Two qubits, and one mode with anisotropic coupling

With Pauli matrices X, Y, Z and an untruncated oscillator a, in units of a's quantum,
H = 0.25(Z₁ + Z₂) + a†a + [(0.8(X₁ + X₂) + 0.4i(Y₁ + Y₂))a† + h.c.].
Bound the ground energy E from below, by sums of squares and by constraints on the ground state's moments.

Bounds are rounded outwards (lower ones down, upper ones up). Gaps and percentages come from the printed numbers, unless stated otherwise.

H is real and commutes with Z₁Z₂(−1)^(a†a) and the relabelling (2 → 1, 1 → 2). A Ritz state with up to 16 quanta gives E ≤ −2.69775, which is S ≈ 2.20 below the uncoupled level at −0.500. Dropping the square A†A with A = 0.8(X₁ + X₂) + 0.4i(Y₁ + Y₂) + a leaves −1.6 + 0.89(Z₁ + Z₂) − 1.28X₁X₂ − 0.32Y₁Y₂, so E ≥ −3.6224, a gap of 0.42 S.

Any other squares A†A may be dropped too, if what remains acts on the qubits alone. Letting A combine a, a† and qubit operators of the same symmetry gives −2.9059, closing 77% of that gap. Further terms in A, the best pair first, with the runners-up in brackets:
X₁X₂a and X₁X₂a†: −2.8944, 79% closed (in their place, the pair with Z₁Z₂a would reach about −2.8962 and that with Y₁Y₂a −2.8983).

Pruned and rounded, such a certificate is H = R + Σ Qᵢⱼvᵢ†vⱼ, with Q positive semidefinite and given by its lower triangle:
v = (X₁ + X₂, i(Y₁ + Y₂), X₁Z₂ + Z₁X₂, i(Y₁Z₂ + Z₁Y₂), a, a†),
Q = [0.657; −0.079, 0.25; 0.04, −0.16, 0.103; −0.008, 0.003, −0.002, 0.001; 0.574, 0.19, −0.132, −0.005, 0.782; 0.226, −0.21, 0.132, −0.005, 0, 0.218].
Expanding reproduces H's terms with oscillators, here up to adjoints and relabelling:
X₁a: 0.574 + 0.226 = 0.8
iY₁a: −0.19 − 0.21 = −0.4
a†a: 0.782 + 0.218 = 1
X₁Z₂a: −0.132 + 0.132 = 0
iY₁Z₂a: 0.005 − 0.005 = 0
What remains is R = −2.24 + 0.002(Z₁ + Z₂) − 0.676X₁X₂ − 0.674Y₁Y₂ − 0.672Z₁Z₂, whose lowest eigenvalue gives E ≥ −2.918. This short version closes 76% of the first gap.

Allowing every A that is linear in the oscillator is the same as minimizing ⟨H⟩ over moments of degree 2 with all ⟨A†A⟩ ≥ 0, and gives −2.7118. An eigenstate also has ⟨[H, O]⟩ = 0, which that optimum violates. Of the most violated cases, these four gain most, with shares from unrounded bounds:
[H, X₁a] = −0.8 + 0.4Z₁ − 0.8X₁X₂ − 0.4iX₁Y₂ − X₁a + 0.5iY₁a − 0.8(Z₁a² − Z₁a†a) has the mean 0.080. Imposed alone, it closes under 1% of what is left.
[H, iY₁Z₂a] = 0.4Z₂ − 0.4iY₁X₂ + 0.8(Y₁Y₂ − Z₁Z₂) + 0.5X₁Z₂a − iY₁Z₂a + 0.8i(Y₁X₂a² − Y₁X₂a†a) + 1.6(Y₁Y₂a² + Y₁Y₂a†a − Z₁Z₂a² − Z₁Z₂a†a) has the mean 0.023. Imposed alone, it closes under 1% of what is left.
[H, X₁Z₂a] = −0.8Z₂ − 0.4(X₁X₂ − Z₁Z₂) − 0.8iX₁Y₂ − X₁Z₂a + 0.5iY₁Z₂a + 0.8(X₁X₂a² − X₁X₂a†a − Z₁Z₂a² + Z₁Z₂a†a) − 1.6i(X₁Y₂a² + X₁Y₂a†a) has the mean −0.083. Imposed alone, it closes under 1% of what is left.
[H, iY₁a] = 0.4 − 0.8Z₁ − 0.8iY₁X₂ + 0.4Y₁Y₂ + 0.5X₁a − iY₁a − 1.6(Z₁a² + Z₁a†a) has the mean 0.11. Imposed alone, it closes under 1% of what is left.
A ground state has ⟨O†[H, O]⟩ ≥ 0 as well, since O cannot lower its energy. One case limits the fourth moment:
O = a²: ⟨1.6(X₁a†²a + X₂a†²a) + 0.8i(Y₁a†²a + Y₂a†²a) + 2a†²a²⟩ ≤ 0.

In the table O runs over the products whose commutator fits the degree, and ⟨Oᵢ†[H, Oⱼ]⟩ is a positive matrix.
constraints | moments | lower bound | gap/S | time
degree 2: squares | 19 | −2.7118 | 0.0064 | 10 ms
and [H, O] | 19 | −2.7114 | 0.0062 | 20 ms
and O†[H, O] | 19 | −2.7114 | 0.0062 | 30 ms
degree 4: squares alone | 44 | −2.7118 | 0.0064 | 40 ms
and O†[H, O] for O = a² | 44 | −2.7107 | 0.0059 | 30 ms
and [H, O] | 44 | −2.7035 | 0.0026 | 30 ms
and O†[H, O] | 44 | −2.69802* | 1.2e-4 | 90 ms
*Proved, but the solver was too inaccurate to tell whether these constraints give more.
Squares of degree 4 alone gain nothing, as their quartic terms cannot cancel. The solver's residuals are bounded with the ground state's ‖aᵏψ‖ ≤ 2.4ᵏ, which follows from taking those powers for O. Maximizing ⟨H⟩ under the last row's constraints gives E ≤ −2.685 with no trial state.

With ⟨H⟩ held below the Ritz bound, the sixth row encloses these moments of the equal mixture of ground states:
moment | first row's optimum (uncertified) | proved
⟨Z₁⟩ | −0.178 | [−0.19, −0.16]
⟨X₁a⟩ | −1.467 | [−1.49, −1.42]
⟨iY₁a⟩ | 0.135 | [0.11, 0.14]
⟨a²⟩ | 2.239 | [2.16, 2.29]
⟨a†a⟩ | 2.286 | [2.15, 2.33]